Free energy of the five-state Potts antiferromagnet on the triangular lattice

The infinite triangular lattice has a site at each integer (x,y). Bonds join sites that differ by (1,0), (0,1) or (1,−1). Each site has one of the colours a, b, c, d, e, and δᵢⱼ is 1 for equal colours and 0 otherwise. The Boltzmann weight has a factor (1/10)^δᵢⱼ for each bond. Z sums these weights on a box of N sites with free boundaries. Bound p = lim (ln Z)/N, which is −βf per site.

Bounds are rounded outwards (lower ones down, upper ones up). Gaps and percentages come from the printed numbers, unless stated otherwise.

Label sublattices by x − y mod 3, and give the states a, b, c, d, e independent probabilities (22/169, 123/169, 1/169, 1/169, 22/169) on sublattice 0; (22/169, 1/169, 123/169, 1/169, 22/169) on sublattice 1; (22/169, 1/169, 1/169, 123/169, 22/169) on sublattice 2. By Gibbs–Bogoliubov, p is at least any state's entropy plus its mean log weight, here 0.8228 + 0.1276 ln(1/10), so p ≥ 0.5289.

Order the sites by y, then x, and write the weight as a product of one factor W per site, which depends on that site and on a few earlier ones, its shield. Summing over the last site turns its W into a number R(shield), and so on backwards, so each site multiplies Z by between min R and max R. Moving a positive factor from some sites in one W to their translates in another leaves p unchanged, and can make R more even. Site 0 is the origin, and its shield is the first k of 1, 2, … = (−1,0), (1,−1), (0,−1), (2,−1), (3,−1), (−2,0), (4,−1), (−3,0). Shield states are listed up to permuting the colours.

With nothing moved, only the sites that interact with site 0 matter.
W = (1/10)^(δ₀₁ + δ₀₂ + δ₀₃), so R(aaa) = 0.001 + 4 = 4.001, R(aab) = R(aba) = R(abb) = 0.010 + 0.100 + 3 = 3.110, R(abc) = 3×0.100 + 2 = 2.300.
Hence, rounding outwards, 2.300 ≤ e^p ≤ 4.001, and 0.832 ≤ p ≤ 1.387.

At k = 3, move factors from 2,3 to 0,1.
W = (1/10)^(δ₀₁ + δ₀₂ + δ₀₃) · (4/3)^(δ₀₁ − δ₂₃), so R(aaa) = 0.001 + 4×0.750 = 3.001, R(aab) = R(aba) = 0.013 + 0.100 + 3 = 3.113, R(abb) = 0.100 + 0.008 + 3×0.750 = 2.358, R(abc) = 0.133 + 2×0.100 + 2 = 2.333.
Hence, rounding outwards, 2.333 ≤ e^p ≤ 3.114, and 0.847 ≤ p ≤ 1.136.

At k = 4, move factors from 1,2 to 0,4; 1,3 to 0,2 and 2,3 to 0,1.
W = (1/10)^(δ₀₁ + δ₀₂ + δ₀₃) · (13/11)^(δ₀₄ − δ₁₂) · (6/5)^(δ₀₁ + δ₀₂ − δ₁₃ − δ₂₃), so R(aaaa) = 0.0010 + 4×0.5876 ≈ 2.351, R(aaab) = 2.458, R(aaba) = 2.637, R(aabb) = 2.651, R(aabc) = 0.012 + 0.085 + 1 + 2×0.846 = 2.789, R(abaa) = R(abbb) = 2.612, R(abab) = R(abba) = 2.628, R(abac) = R(abbc) = 2.762, R(abca) = R(abcb) = 2.362, R(abcc) = 2.358, R(abcd) = 2.522.
Hence, rounding outwards, 2.351 ≤ e^p ≤ 2.790, and 0.854 ≤ p ≤ 1.027.

Next, arbitrary moved factors are optimized for each side separately, the lower one by a local search. The upper bound is then the Markov entropy decomposition, which replaces the entropy per site by that of a site given its shield. Gaps are relative to Δ = p − 0.2279, the gain over uniformly random states, which is 0.703 at the midpoint of the best bounds.
k | shield states | p ≥ | p ≤ | gap/Δ | time
3 | 5 | 0.858 | 1.136 | 40% | 0.1 s
4 | 15 | 0.873 | 0.971 | 14% | 0.1 s
5 | 52 | 0.873 | 0.968 | 14% | 0.2 s
6 | 202 | 0.922 | 0.946 | 3.4% | 0.3 s
7 | 855 | 0.924 | 0.946 | 3.1% | 0.8 s
8 | 3,845 | 0.924 | 0.937 | 1.8% | 6 s

Adding (−2,0) at k = 6 divides the gap by 4.0, while adding (3,−1) at k = 5 removes 3.1% of it. The Bethe approximation, 1.0141, lies 11% of Δ above the best upper bound. At k = 6, the upper bound is 1.387 with nothing moved, no better with one-site factors, 0.957 with pairs, 0.952 with triples and 0.946 with four-site factors, as with all factors. Leaving one site that doesn't interact with site 0 out of the k = 6 shield raises the unrounded upper bound by these shares of Δ: (2,−1) 26%, (3,−1) 1.3%, (−2,0) 3.1%.

The local distribution that attains the k = 8 upper bound has, uncertified, ⟨δᵢⱼ⟩ = 0.035, against 0.043 in the product state. With the weight (1/10)^(δᵢⱼ) changed to w^(δᵢⱼ), w = 2/25 gives p ≤ 0.915 and w = 1/8 gives p ≤ 0.963. As p is convex in ln w, with slope 3⟨δᵢⱼ⟩, chords to p ≥ 0.924 prove 0.013 ≤ ⟨δᵢⱼ⟩ ≤ 0.059, averaged over bonds. For the entropy s = p − 3⟨δᵢⱼ⟩ ln(1/10) that means 1.01 ≤ s ≤ 1.35, out of ln 5 = 1.609.